Three charged spinless bosons on a sphere

Three charged spinless bosons move on a continuous sphere of radius R = 0.5 bohr. In units of R and ħ²/mR², and with angular momenta l, H = Σ½lᵢ² + ΣV over three pairs, with V = 0.5/r along the chord r. E is the lowest level of symmetry Sᵉ.

Bounds are rounded outwards (lower ones down, upper ones up); a tiny safety margin can shift even round values. Gaps come from the printed numbers.

Shells l = 0, 1, 2, 3, … have energies 0, 1, 3, 6, … This symmetry first occurs in the configuration s³, and has 1, 1, 1, 1, 1, 1, 1, … multiplets at kinetic energies 0, 2, 5, 6, 9, 10, 12, … So r ≤ 2 gives E ≥ 0 + 3 × 0.25 = 0.75.

In Legendre polynomials 1/r = ΣPₖ and r = 4/3 − (4/5)P₁ − (4/21)P₂ − … By exchange symmetry and angular momentum J, that state and the first of some other symmetries have these numbers of pairs.
pair | J | ⟨1/r⟩ = ⟨P₀⟩ + ⟨P₁⟩ + … | ⟨r⟩ | Sᵉ | P° | Dᵉ | F°
s², symmetric | 0 | 1 | 4/3 | 3 | 1 | 0 | 0
sp, symmetric | 1 | 1 + 1/3 = 4/3 | 16/15 | 0 | 2 | 2 | 0
p², symmetric | 2 | 1 + 0 + 1/25 = 26/25 | 232/175 | 0 | 0 | 1 | 3
For Sᵉ, first order is 0 + 0.5 × (3.0000), so E ≤ 1.501. Bazley's V ≥ Π(ΠV⁻¹Π)⁻¹Π, with Π projecting on this configuration, puts 1/⟨r⟩ for ⟨1/r⟩, giving 0 + 0.5 × (2.2500) ≈ 1.125. The untouched levels start at 2, so E ≥ 1.124.

Projecting V + c on all products under a kinetic cut leaves the others above cut − 3c. For example 1/(V + 14.5) ≈ 0.0668 − 0.00200P₁ − 0.00184P₂ − 0.00171P₃ − … Against Rayleigh–Ritz there, relative to the Coulomb shift 1.38:
cut | multiplets | c | lower | upper | gap | time
5 | 2 | 1.2 | 1.310 | 1.405 | 6.9% | 10 ms
12 | 6 | 3.5 | 1.343 | 1.387 | 3.2% | 40 ms
24 | 13 | 7.5 | 1.358 | 1.380 | 1.6% | 0.19 s
45 | 27 | 14.5 | 1.365 | 1.378 | 0.94% | 5.4 s (with set-up for all rows)
At the last cut c = 0 would give 1.344. Altogether 1.365 ≤ E ≤ 1.378. In the trial state's main configurations, the projected (and trial) state has weight 0.966 (0.964) in s³, 0.031 (0.033) in sp² and 0.002 (0.002) in sd², and its pairs average P₁ ≈ −0.109 (−0.112), P₂ ≈ −0.018 (−0.019) and P₃ ≈ −0.005 (−0.006).

The same method encloses those other symmetries' lowest levels.
symmetry | first in | first order | lowest level | against E
P° | s²p | 1 + 0.5 × (1.0000 + 2.6667) ≈ 2.833 | [2.643, 2.668] | 1.265 to 1.303 above
Dᵉ | sp² | 2 + 0.5 × (2.6667 + 1.0400) ≈ 3.853 | [3.601, 3.622] | 2.223 to 2.257 above
F° | p³ | 3 + 0.5 × (3.1200) ≈ 4.560 | [4.372, 4.386] | 2.994 to 3.021 above